Raising a lower bound one operator at a time: one N–N σ bond and one lone pair of cis-difluorodiazene with its N2–N3 bond stretched to 1.85 Å

cis-difluorodiazene (F₂N₂, SMILES F/N=N\F, with its heavy atoms numbered from the left), with its N2–N3 bond stretched from 1.16 to 1.85 Å. We keep 4 electrons in 3 atom-centred combinations of RHF/cc-pVDZ orbitals, and freeze the other 28. They are 1 = sp(N2→N3), 2 = sp(N3→N2), 3 = s(N3).

Let a_p and b_p remove an up and a down electron from orbital p, and E_pq = a_p†a_q + b_p†b_q. Then H = Σ h_pq E_pq + ½ Σ (pq|rs) (E_pq E_rs − δ_qr E_ps) is defined by these rounded integrals, with h_pq = h_qp and (pq|rs) = (qp|rs) = (rs|pq). Any others are set to zero. That can drop small repulsion integrals, apart from their mean field, which we add to h. With that and the rounding, this H is only a model of the active space. Energies are in millihartree.
h11 = −1643, h22 = −2251, h33 = −2577, h12 = −184, h13 = −102, h23 = −175
(11|11) = 769, (11|22) = 367, (11|33) = 298, (22|22) = 769, (22|33) = 648, (33|33) = 775
(12|12) = 9, (13|13) = 2, (23|23) = 95
(11|12) = 5, (11|13) = −16, (11|23) = 51, (22|12) = 5, (22|13) = 8, (22|23) = 62, (33|12) = −8, (33|13) = 12, (33|23) = −39
(12|23) = 10, (13|23) = −5

E₀ is the lowest energy of this finite-basis H for N↑ = 2 up and N↓ = 2 down electrons. Write u_p = a_p†a_p and d_p = b_p†b_p for the occupations. ⟨H⟩ is linear in the moments, the expectation values of normal-ordered products, which make up the reduced density matrices (RDMs). As H is real, we can take the state to be real, so that a product and its adjoint have the same moment. We also average every state over exchanging up and down, so that ⟨d1⟩ = ⟨u1⟩ and so on. Minimizing ⟨H⟩ over all values of the moments that meet a chosen set of necessary conditions is a semidefinite program, and gives a lower bound (the variational 2-RDM method, or bootstrap).

The N-representability conditions that we impose are:
- Sum rules: ⟨(N↑ − 2)X⟩ = ⟨(N↓ − 2)X⟩ = 0, where X is 1, a_p†a_q or b_p†b_q.
- Box bounds: a product of occupations has a moment between 0 and 1, and any other moment is within ±0.5.
- ⟨A†A⟩ ≥ 0 for each single operator A that is a product of one or two creators or annihilators.
- The square O†O has ⟨O†O⟩ ≥ 0 for every real combination O of the operators in a chosen basis, so that their moment matrix ⟨A†B⟩ is positive semidefinite. It has a block for each way of changing N↑ and N↓, up to exchanging them: a†a (with b†b and 1), a†b, aa, ba, a†a†, a†b†, a and a†. Complete blocks give the P (pair), Q (hole pair) and G (particle–hole) conditions. With only two holes, Q alone would already be exact.

This H is small enough to diagonalize, so we do that first. To make a trial state, we take the main kets of the exact lowest state, and optimize and round their amplitudes. This trial state, which we don't normalize, gives an upper bound. In its kets, pq creates the singlet pair a_p†b_q† + a_q†b_p†, and pp creates a_p†b_p†.
ψ = 50|12 33⟩ + 29|11 33⟩ + 29|22 33⟩ − 4|13 22⟩ − 3|11 22⟩ − 2|11 23⟩
Its energy is U ≈ −6336.138, and its correlation energy, counted from the determinant of its most occupied natural orbitals, is 56. The orbitals hold 1.00, 1.01 and 1.99 electrons. By the gap we mean U minus the lower bound, and by a gain or loss a rise or fall of the lower bound. We also solve with complete blocks beforehand, and use that bound and E₀ to judge our progress and decide when to stop.

We start with the operators that act only within orbitals {1, 2}:
Block a†a: 1, u1, a1†a2, a2†a1, u2, d1, b1†b2, b2†b1, d2
Block a†b: a1†b1, a1†b2, a2†b1, a2†b2
Block aa: a2a1
Block ba: b1a1, b2a1, b1a2, b2a2
Block a†a†: a1†a2†
Block a†b†: a1†b1†, a1†b2†, a2†b1†, a2†b2†
Block a: a1, a2
Block a†: a1†, a2†
The bound is then −7033.

At each step we look for single operators or small groups that would rule out the current minimizer, and shortlist them, mainly by cheap estimates that use ψ. We try each candidate by solving again, and keep the one that raises the bound most per operator. Those that we show or work through are picked afterwards: the winner, and a sample that favours large gains and violations. Choices are made before rounding, and ties or very near ties are broken arbitrarily. Gains, losses and computed bounds follow from the rounded gaps, so a very small gain or loss shows as zero. Moments, matrix entries, weights and other diagnostics are each rounded from unrounded values, so they can disagree in the last digits, or show as zero when small. Numbers are computed in floating point unless they are called proved. Proved bounds are rounded outwards, and the windows between them come from the printed numbers, as do percentages. By the minimizer we mean the optimal moments, taken near their analytic centre if they aren't unique.

The dual solution is a certificate: it writes ⟨H⟩ as the bound plus nonnegative terms, such as weighted squares. A term's slack is its value in ψ, so the slacks add up to the gap and show where the bound, or ψ, falls short. In a tight certificate, an operator's square can therefore have a large weight only if the operator nearly annihilates ψ. A certificate's split into squares isn't unique, so squares that we quote in different places can come from different splits.

Step 1. The gap is 697. We try 32 candidates, and show 11.
(a) The minimizer has ⟨d1a2†a3⟩ = 0.5 (−0.01 in ψ; coefficient 204 in ⟨H⟩, counting every term with this moment), ⟨a1†b2†b3a2⟩ = −0.5 (−0.01 in ψ; coefficient 40 in ⟨H⟩), ⟨u1⟩ = 0.50, ⟨u2⟩ = 0.50, ⟨u1u2⟩ = 0, ⟨u2u3⟩ = 0.50 and ⟨a1†a2⟩ = 0.44. For O = a3†a2 − 0.7 d1 + 0.7 b1†b2,
⟨O†O⟩ = [⟨u2⟩ − ⟨u2u3⟩] + 0.49⟨u1⟩ + 0.49[⟨u2⟩ − ⟨u1u2⟩] − 1.4⟨d1a2†a3⟩ + 1.4⟨a1†b2†b3a2⟩ − 0.98⟨a1†a2⟩ = 0.00 + 0.25 + 0.25 − 0.70 − 0.70 − 0.43 = −1.33, against 0.06 in ψ.
Adding a3†a2 would constrain ⟨u2a1†a3⟩, ⟨d1a2†a3⟩, ⟨a1†b3†b2a2⟩ and ⟨a1†b2†b3a2⟩, whose box-bound terms have slack 80 + 22 + 21 + 19 = 142. It gains 428.
(b) The minimizer has ⟨u2a1†a3⟩ = 0.5 (0.00 in ψ; coefficient −8 in ⟨H⟩), ⟨a2†b3†b2a3⟩ = −0.5 (0.00 in ψ; coefficient 190 in ⟨H⟩), ⟨u3⟩ = 1, ⟨a1†b3†b2a2⟩ = −0.5 and ⟨a2†b2†b3a3⟩ = −0.5. For O = b3†b2 + 0.8 a3†a2 + 0.8 b1†b2 + 0.6 a2†a3,
⟨O†O⟩ = 1.64[⟨u2⟩ − ⟨u2u3⟩] + 0.64[⟨u2⟩ − ⟨u1u2⟩] + 0.36[⟨u3⟩ − ⟨u2u3⟩] + 1.6⟨a2†b3†b2a3⟩ − 1.6⟨u2a1†a3⟩ + 1.2⟨a2†b2†b3a3⟩ + 1.28⟨a1†b2†b3a2⟩ + 0.96⟨a1†b3†b2a2⟩ = 0.50 (diagonal) − 3.32 (cross terms) = −2.82, against 0.49 in ψ.
Adding a2†a3, a3†a2 and b3†b2 would constrain ⟨a2†b3†b2a3⟩, ⟨a2†b2†b3a3⟩, ⟨a1†a3⟩, ⟨u2a1†a3⟩ and 3 more, whose box-bound terms have slack 95 + 93 + 80 + 80 + 62 = 410. They gain 613, and separately they gain 231, 428 and 428.
Gains from other candidates: a3†a2 and b3†b2 → 523; b3†b2 → 428; a3†b1 → 97; a3a1 → 21; a3a1 and a3a2 → 181; b3a2 → 26; a2†b3† → 42; a3†b2† → 42; a3† → 181.
We keep a3†a2, which moves an electron from sp(N3→N2) to s(N3). Since a3†a2 puts an electron into the nearly full s(N3), it nearly annihilates ψ, and its square averages to only 0.0043 there. The new certificate has a3†a2 in the square of a3†a2 + 0.2 d2 + 0.19 u2 − 0.36 + …, with weight 1006.

In tables, O combines the new operators, and perhaps some already in the basis, so that its square has a negative average at the minimizer.

Step 2. The gap is 269.1. We try 27 candidates, and show 7.
Terms with most slack, taking at most one from each block: 190(0.5 + ⟨a2†b3†b2a3⟩) has 95; 190(0.5 + ⟨a2†b2†b3a3⟩) has 93.
The off-diagonal moments that lower the minimizer's energy most, relative to ψ, are ⟨a2†b3†b2a3⟩ = −0.5 (0.00 in ψ; coefficient 190 in ⟨H⟩), ⟨a2†b2†b3a3⟩ = −0.5 (−0.01 in ψ; coefficient 190 in ⟨H⟩) and ⟨d1a1†a3⟩ = 0.5 (0.02 in ψ; coefficient −64 in ⟨H⟩).
The minimizer has ⟨a1†b3†b1a3⟩ = −0.5 (0.00 in ψ; coefficient 4 in ⟨H⟩), ⟨a1†b3†b2a3⟩ = 0.5 (0.00 in ψ; coefficient −20 in ⟨H⟩), ⟨u1⟩ = 0.50, ⟨u2⟩ = 0.51, ⟨u1u3⟩ = 0.49, ⟨u2u3⟩ = 0.50, ⟨a1†a2⟩ = 0.43 and ⟨u3a1†a2⟩ = 0.43. For O = a3†a1 + 0.7 b3†b1 − 0.7 b3†b2,
⟨O†O⟩ = 1.49[⟨u1⟩ − ⟨u1u3⟩] + 0.49[⟨u2⟩ − ⟨u2u3⟩] + 1.4⟨a1†b3†b1a3⟩ − 1.4⟨a1†b3†b2a3⟩ − 0.98[⟨a1†a2⟩ − ⟨u3a1†a2⟩] = 0.01 + 0.00 − 0.70 − 0.70 + 0.00 = −1.39, against 0.01 in ψ.
Adding a3†a1, b3†b1 and b3†b2 would constrain ⟨a2†b3†b2a3⟩, ⟨d1a1†a3⟩, ⟨a1†b3†b2a3⟩ and ⟨a1†b3†b1a3⟩, whose box-bound terms have slack 95 + 46 + 10 + 2 = 153. They gain 160.6, and separately they gain 52.9, 62.8 and 95.3.
Other candidates:
add | O | ⟨O†O⟩ | in ψ | gain
b2†b3 | a3†a2 + 0.6 b2†b3 | −0.42 | 0.17 | 89.8
b3†b2 | a3†a2 + b3†b2 | −1.0 | 0.01 | 95.3
a3†b3 | a3†b3 − 0.7 a1†b1 − 0.7 a2†b2 | −1.4 | 0.01 | 106.5
b3a1 | b1a1 − 0.7 b3a1 | −0.33 | 0.35 | 45.9
a1†b3† | a1†b3† − 0.9 a1†b1† | −0.78 | 0.073 | 44.6
a3†b3† | a3†b3† + 0.9 a2†b2† | −0.80 | 0.079 | 103.9
We keep a3†b3, which flips the spin in s(N3). The new certificate has a3†b3 in the square of a2†b2 − 0.91 a2†b1 + 0.8 a1†b2 − 0.55 a3†b3 + …, with weight 173, and its cross terms with a3†b3 supply all of the coefficient 190 of ⟨a2†b3†b2a3⟩ in ⟨H⟩.

Step 3. The gap is 162.6. We try 26 candidates, and show 9.
Slack in each block or other part of the certificate, leaving out any that rounds to zero: box bounds 159, single operators 1, a†a 1, a†b 1, ba 1.
Terms with most slack: 190(0.5 + ⟨a2†b2†b3a3⟩) has 93; 96(0.5 − ⟨d1a1†a3⟩) has 46.
(a) The minimizer has ⟨d3a1†a3⟩ = −0.5 (0.00 in ψ; coefficient 48 in ⟨H⟩), ⟨u1⟩ = 0.50, ⟨u3⟩ = 0.99, ⟨u1d3⟩ = 0.50, ⟨u3d3⟩ = 0.99 and ⟨a1†a3⟩ = 0.01. For O = a3†b1 − a3†b3,
⟨O†O⟩ = [⟨u1⟩ − ⟨u1d3⟩] + [⟨u3⟩ − ⟨u3d3⟩] − 2[⟨a1†a3⟩ − ⟨d3a1†a3⟩] = 0.00 + 0.00 − 1.02 = −1.02, against less than 0.01 in ψ.
Adding a3†b1 would constrain ⟨d1a1†a3⟩ and ⟨d3a1†a3⟩, whose box-bound terms have slack 46 + 8 = 54. It gains 53.7.
(b) The minimizer has ⟨a2†b2†b3a3⟩ = −0.5 (−0.01 in ψ; coefficient 190 in ⟨H⟩), ⟨u2⟩ = 0.51 and ⟨u2d2⟩ = 0.13. For O = a3†b3† + 0.9 a2†b2†,
⟨O†O⟩ = [1 − 2⟨u3⟩ + ⟨u3d3⟩] + 0.81[1 − 2⟨u2⟩ + ⟨u2d2⟩] + 1.8⟨a2†b2†b3a3⟩ = 0.01 + 0.09 − 0.90 = −0.80, against 0.079 in ψ.
Adding a3†b3† would constrain ⟨a2†b2†b3a3⟩, ⟨a1†b2†b3a3⟩ and ⟨a1†b1†b3a3⟩, whose box-bound terms have slack 93 + 10 + 2 = 105. It gains 104.3.
(c) The minimizer has ⟨u2u3⟩ = 0.50. For O = a3†a2 + 0.6 b2†b3,
⟨O†O⟩ = [⟨u2⟩ − ⟨u2u3⟩] + 0.36[⟨u3⟩ − ⟨u2u3⟩] + 1.2⟨a2†b2†b3a3⟩ = 0.01 + 0.18 − 0.60 = −0.41, against 0.17 in ψ.
Adding b2†b3 would constrain ⟨a2†b2†b3a3⟩, whose box-bound term has slack 93. It gains 88.9.
Gains from other candidates: a3†a1 → 52.3; a3†a1, b1†b3 and d3 → 67.4; a3†a1 and d3 → 52.3; b3†b1 → 52.8; a1†b3 → 38.4; b3a3 → 38.2.
We keep a3†b3†, which puts a pair into s(N3). To see why a3†b3† and a2†b2† go together, note that a3†b3†|11 22⟩ = a2†b2†|11 33⟩. These kets have amplitudes −3 and 29 in ψ, so they cancel in a3†b3† + 0.1 a2†b2†. Its square averages to 0.000001 in ψ, against 0.0013 for a3†b3† alone. The new certificate has a3†b3† in the square of a3†b3† + 0.14 a2†b2† + …, with weight 676, and its cross terms with a3†b3† supply all of the coefficient 190 of ⟨a2†b2†b3a3⟩ in ⟨H⟩.

Step 4. The gap is 58.3. We try 21 candidates, and show 10.
Slack by part: box bounds 54, a†a 2, a†b 2.
(a) The minimizer has ⟨d1a1†a3⟩ = 0.5 (0.02 in ψ; coefficient −64 in ⟨H⟩), ⟨u1⟩ = 0.50, ⟨u2⟩ = 0.50, ⟨u3⟩ = 0.99, ⟨u1u2⟩ = 0.01, ⟨u1u3⟩ = 0.50, ⟨a1†a2⟩ = 0.43 and ⟨a1†b2†b1a3⟩ = 0. For O = d1 − 0.8 a1†a3 − 0.7 b1†b2,
⟨O†O⟩ = ⟨u1⟩ + 0.64[⟨u3⟩ − ⟨u1u3⟩] + 0.49[⟨u2⟩ − ⟨u1u2⟩] − 1.6⟨d1a1†a3⟩ − 1.4⟨a1†a2⟩ + 1.12⟨a1†b2†b1a3⟩ = 0.50 + 0.31 + 0.24 − 0.80 − 0.60 + 0.00 = −0.35, against 0.40 in ψ.
Adding a1†a3 would constrain ⟨d1a1†a3⟩, whose box-bound term has slack 46. It gains 48.0.
(b) The minimizer has ⟨d3a1†a3⟩ = −0.5 (0.00 in ψ; coefficient 48 in ⟨H⟩), ⟨u1d3⟩ = 0.50, ⟨u3d3⟩ = 0.99 and ⟨a1†a3⟩ = 0.01. For O = a3†b1 − a3†b3,
⟨O†O⟩ = [⟨u1⟩ − ⟨u1d3⟩] + [⟨u3⟩ − ⟨u3d3⟩] − 2[⟨a1†a3⟩ − ⟨d3a1†a3⟩] = 0.00 + 0.00 − 1.02 = −1.02, against less than 0.01 in ψ.
Adding a3†b1 would constrain ⟨d1a1†a3⟩ and ⟨d3a1†a3⟩, whose box-bound terms have slack 46 + 8 = 54. It gains 52.6.
(c) For O = a1†b3† + a3†b3†,
⟨O†O⟩ = [1 − ⟨u1⟩ − ⟨u3⟩ + ⟨u1d3⟩] + [1 − 2⟨u3⟩ + ⟨u3d3⟩] + 2[⟨d3a1†a3⟩ − ⟨a1†a3⟩] = 0.01 + 0.01 − 1.02 = −1.00, against less than 0.01 in ψ.
Adding a1†b3† would constrain ⟨d1a1†a3⟩ and ⟨d3a1†a3⟩, whose box-bound terms have slack 46 + 8 = 54. It gains 52.2.
Gains from other candidates: a1†a3, a3†a1 and d3 → 55.6; a3†a1 and d3 → 52.2; b1†b3 → 49.3; b3a1 → 42.9; b1a3 → 42.9; a2†b3† → 1.6; a3†b1† → 52.2.
We keep a3†b1, which moves an electron from sp(N2→N3) to s(N3) and flips its spin. Since a3†b1 puts an electron into the nearly full s(N3), it nearly annihilates ψ, and its square averages to only 0.0019 there. The new certificate has a3†b1 in the square of a3†b1 + 0.35 a1†b1 + 0.33 a2†b2 − 0.06 a3†b3 + …, with weight 139, and its cross terms with a3†b1 supply 16 of the coefficient 48 of ⟨d3a1†a3⟩ in ⟨H⟩.

If a square averages to −v at the minimizer, forcing it up to zero should raise the bound by about kv²/2, where k is its stiffness. A new operator often gains more than that, since it allows other squares too. One extra solve gives the stiffness of every square: 1/k = gᵀ(∇²Φ)⁻¹g, where g is the gradient of that average with respect to the independent moments, and Φ = −μ Σ log det is the interior-point solver's barrier, summed over the blocks and scalar inequalities, at the central path's point with μ = gap/200. These estimates can be a poor guide, so we leave them out at steps where box bounds account for much of the gap, and out of a step's table, or its set of worked examples, if that has an estimate far above the gap.

Step 5. The gap is 5.65. We try 23 candidates, and show 12.
Slack by part: single operators 0.1, a†a 2.5, a†b 2.3, a†b† 0.8.
Terms with most slack: the square of a3†a2 + 0.24 d2 + 0.2 a1†a2 − 0.32 + … with weight 852 has 2.4; the square of a2†b1 − 0.93 a2†b2 − 0.71 a1†b2 + 0.41 a3†b3 + … with weight 245 has 1.3.
(a) The minimizer has ⟨a1†b2†b1a3⟩ = 0 (−0.030 in ψ; coefficient 0 in ⟨H⟩), ⟨d1a2†a3⟩ = −0.024 (−0.008 in ψ; coefficient 204 in ⟨H⟩), ⟨u1⟩ = 0.504, ⟨u2⟩ = 0.506, ⟨u3⟩ = 0.990, ⟨u1d2⟩ = 0.384, ⟨u1d3⟩ = 0.499, ⟨a2†a3⟩ = 0.019 and ⟨a1†b2†b1a2⟩ = 0.374. For O = a1†b3† + 0.8 a1†b2† − 0.7 a2†b1†,
⟨O†O⟩ = [1 − ⟨u1⟩ − ⟨u3⟩ + ⟨u1d3⟩] + 1.13[1 − ⟨u1⟩ − ⟨u2⟩ + ⟨u1d2⟩] + 1.6[⟨d1a2†a3⟩ − ⟨a2†a3⟩] − 1.4⟨a1†b2†b1a3⟩ − 1.12⟨a1†b2†b1a2⟩ = 0.005 + 0.423 − 0.069 + 0.000 − 0.419 = −0.060, against 0.0001 in ψ.
Adding a1†b3† would give the enlarged matrix the lowest eigenvalue −0.032, whose eigenvector's square has stiffness 0.40, which suggests a gain of less than 0.01. It gains 1.51.
(b) The minimizer has ⟨u1d2⟩ = 0.384 (0.376 in ψ) and ⟨a1†b2†b3a2⟩ = −0.041 (−0.015 in ψ; coefficient 40 in ⟨H⟩). For A = a1†b2, B = a2†b2, C = a2†b1 and D = a1†b3,
⟨A†A⟩ = ⟨u2⟩ − ⟨u1d2⟩ = 0.122
⟨A†B⟩ = −⟨d2a1†a2⟩ = −0.2120, ⟨B†B⟩ = ⟨u2⟩ − ⟨u2d2⟩ = 0.374
⟨A†C⟩ = −⟨a1†b1†b2a2⟩ = −0.1188, ⟨B†C⟩ = ⟨a1†a2⟩ − ⟨d2a1†a2⟩ = 0.2111, ⟨C†C⟩ = ⟨u1⟩ − ⟨u1d2⟩ = 0.120
⟨A†D⟩ = ⟨a2†a3⟩ − ⟨d1a2†a3⟩ = 0.043, ⟨B†D⟩ = −⟨a1†b2†b3a2⟩ = 0.041, ⟨C†D⟩ = −⟨a1†b1†b3a2⟩ = −0.022, ⟨D†D⟩ = ⟨u3⟩ − ⟨u1d3⟩ = 0.49
So O = A + B − 0.7C − 0.2D has ⟨O†O⟩ = −0.019, against 0.0053 in ψ.
Adding a1†b3 would give eigenvalue −0.010 and stiffness 54000, so we expect 2.7. It gains 4.08.
Gains from other candidates: a2†a3 → 2.52; b2†b3 → 2.50; a1†b3 and a2†b3 → 5.45; a2†b3 → 2.89; a3†b2 → 0.64; b3a1, b2a3 and b3a3 → 1.73; b3a2, b2a3 and b3a3 → 2.64; a2†b3† → 3.28; a3†b1† → 1.51; a3†b2† → 3.28.
We keep a1†b3, which moves an electron from s(N3) to sp(N2→N3) and flips its spin.

Step 6. The gap is 1.572. We try 15 candidates, and show 9.
Terms with most slack: the square of a3†a2 + 0.3 d2 − 0.28 u1 − 0.26 + … with weight 679 has 0.77; the square of a2†b3† with weight 528 has 0.31; the square of a1†b2 + 0.96 a2†b2 − 0.82 a2†b1 − 0.27 a3†b3 + … with weight 325 has 0.31.
(a) The minimizer has ⟨a1†b2†b1a3⟩ = 0 (−0.030 in ψ; coefficient 0 in ⟨H⟩), ⟨u1⟩ = 0.503, ⟨u2⟩ = 0.501, ⟨u3⟩ = 0.995, ⟨u1d2⟩ = 0.375, ⟨u1d3⟩ = 0.501, ⟨a2†a3⟩ = 0.022, ⟨d1a2†a3⟩ = −0.010 and ⟨a1†b2†b1a2⟩ = 0.371. For O = a1†b3† + 0.7 a1†b2† − 0.7 a2†b1†,
⟨O†O⟩ = [1 − ⟨u1⟩ − ⟨u3⟩ + ⟨u1d3⟩] + 0.98[1 − ⟨u1⟩ − ⟨u2⟩ + ⟨u1d2⟩] + 1.4[⟨d1a2†a3⟩ − ⟨a2†a3⟩] − 1.4⟨a1†b2†b1a3⟩ − 0.98⟨a1†b2†b1a2⟩ = 0.003 + 0.364 − 0.045 + 0.000 − 0.364 = −0.042, against 0.0024 in ψ.
Adding a1†b3† would give eigenvalue −0.024 and stiffness 0.11, so we expect less than 0.001. It gains 0.432.
(b) The minimizer has ⟨d3a1†a3⟩ = 0.0010 (−0.0024 in ψ; coefficient 48 in ⟨H⟩) and ⟨a1†b2†b3a3⟩ = 0.031 (0.022 in ψ; coefficient −20 in ⟨H⟩). For A = a3†b3, B = a3†b1, C = a2†b3 and D = a1†b3,
⟨A†A⟩ = ⟨u3⟩ − ⟨u3d3⟩ = 0.0020
⟨A†B⟩ = ⟨a1†a3⟩ − ⟨d3a1†a3⟩ = 0.0005, ⟨B†B⟩ = ⟨u1⟩ − ⟨u1d3⟩ = 0.0026
⟨A†C⟩ = −⟨d3a2†a3⟩ = −0.0227, ⟨B†C⟩ = −⟨a1†b2†b3a3⟩ = −0.0312, ⟨C†C⟩ = ⟨u3⟩ − ⟨u2d3⟩ = 0.499
⟨A†D⟩ = −⟨d3a1†a3⟩ = −0.0010, ⟨B†D⟩ = −⟨a1†b1†b3a3⟩ = 0.018, ⟨C†D⟩ = −⟨d3a1†a2⟩ = −0.429, ⟨D†D⟩ = ⟨u3⟩ − ⟨u1d3⟩ = 0.495
So O = A + 0.6B + 0.3C + 0.2D has ⟨O†O⟩ = −0.0042, against 0.0020 in ψ.
Adding a2†b3 would give eigenvalue −0.0068 and stiffness 3.2, so we expect less than 0.001. It gains 1.372.
Gains from other candidates: a3†a1 → 0.002; b3†b1 → 0.256; b3†b2 → 0.241; b3a2, b2a3 and b3a3 → 0.036; a2†b3† → 1.245; a3†b1† → 0.432; a3†b2† → 1.245.
We keep a2†b3, which moves an electron from s(N3) to sp(N3→N2) and flips its spin. The operator a2†b3 + a1†b3 puts an electron into the bonding combination of sp(N3→N2) and sp(N2→N3), φ2 + φ1 (where φ_p is orbital p), which already holds 0.93 up electrons. So its square averages to only 0.13 in ψ, against 0.50 for a2†b3 alone. The new certificate has a2†b3 in the square of a3†b3 − 0.63 a1†b2 + 0.59 a3†b1 − 0.5 a2†b2 + 0.26 a1†b3 + 0.26 a2†b3 + …, with weight 319, and its cross terms with a2†b3 supply 85 of the coefficient 248 of ⟨d2a2†a3⟩ in ⟨H⟩.

With 6 operators added, the bound is −6336.338 and the gap is 0.200. We stop here, because little is left to gain in this way.

To judge what completing one block would gain, we can add up kv²/2 over the negative eigenvectors that it would have at the last minimizer:
block | lowest eigenvalue | Σ kv²/2 | gain
a†a | −0.0021 | 0.56 | 0.156
a†b | −0.0015 | 0.13 | 0.156
aa | 0.0011 | 0 | 0.000
ba | 0.0001 | 0 | 0.000
a†a† | 0 | 0 | 0.000
a†b† | −0.0029 | 0.26 | 0.156
Completing every block, which gives all of P, Q and G, would leave a gap of 0.044. Adding the T1 and T2 conditions as well, ⟨O†O + OO†⟩ ≥ 0 for every cubic O, would leave 0.044.

For a proof in whole numbers, we take the conditions that we chose, and leave out operators or split blocks wherever that loses little. We then search for whole numbers near their sum-of-squares certificate for 10⟨H⟩, by lattice reduction and simulated annealing. Each Gram matrix Z below is given by its lower triangle. It is positive semidefinite, since in Gaussian elimination no pivot is negative, and a zero pivot has only zeros beside it, and so Σ Z_AB ⟨A†B⟩ ≥ 0.

a3†a2: 1749
u1: −862 447
a1†a2: 800 −398 372
d2: 733 −366 338 322
u2: 399 −187 186 169 105
b2†b1: −325 157 −150 −146 −75 72
1: −275 122 −128 −122 −76 59 61
a2†a1: −167 90 −77 −66 −39 21 20 28
b1†b2: −65 31 −32 −24 −16 11 10 6 5
Pivots: 1749, 22, 5.5, 13, 4.7, 0.05, 0.02, 0.03, 0

a3†b1: 7558
a3†b3: −761 5537
a1†b2: −259 −788 3860
a2†b2: 354 −950 3102 2615
a2†b1: −184 888 −986 −1066 1180
a1†b3: 230 851 −747 −619 259 247
a2†b3: 462 869 −525 −418 170 223 223
a1†b1: 679 −20 283 211 185 −29 0 180
Pivots: 7558, 5460, 3730, 68, 104, 0.16, 0.02, 0.05

a3†b3†: 6042
a2†b2†: 950 4029
a1†b1†: 250 −752 1350
a1†b2†: 205 994 147 348
a2†b1†: 157 898 170 312 306
Pivots: 6042, 3880, 1178, 7.6, 0.05

Sum rules: (N↑ − 2)(−25614 + 561 u1 − 120 a1†a2 + 1520 a1†a3 + 7450 u2 + 3764 a2†a3 + 5359 u3 + 6520 d1 + 126 b1†b2 + 660 b1†b3 + 5938 d2 + 178 b2†b3 + 7245 d3)
Subtract the averages of all these from 10⟨H⟩. For example, these coefficients of 10⟨H⟩ split as follows:
⟨a1†a2⟩: −7360 = −1244 (a†a) − 1566 (a†b) − 4418 (a†b†) − 132 (sum rules)
⟨a2†a3⟩: −7000 = −550 (a†a) − 2330 (a†b) − 4120 (sum rules)
⟨u1a2†a3⟩: 2040 = −1724 (a†a) + 3764 (sum rules)
⟨d1a1†a2⟩: 200 = 376 (a†a) − 936 (a†b) + 634 (a†b†) + 126 (sum rules)
⟨u3a1†a2⟩: −120 = −120 (sum rules)
⟨a1†b2†b1a2⟩: 180 = −22 (a†a) − 422 (a†b) + 624 (a†b†)
⟨d2a1†a2⟩: 200 = 362 (a†a) − 4072 (a†b) + 3784 (a†b†) + 126 (sum rules)
⟨d3a1†a2⟩: −320 = −446 (a†b) + 126 (sum rules)
⟨d2a2†a3⟩: 2480 = 1466 (a†a) + 836 (a†b) + 178 (sum rules)
Every moment cancels, and the remainder is −63364.
So E₀ ≥ −63364/10. The computed bound was −6336.338, so this shorter proof gives up 0.062.

With the trial state, we have proved −6336.400 ≤ E₀ ≤ −6336.137, a window of 0.263, or 0.47% of ψ's correlation energy. Our earlier diagonalization gave E₀ ≈ −6336.181, so the lower bound is off by 0.219 and the upper by 0.044.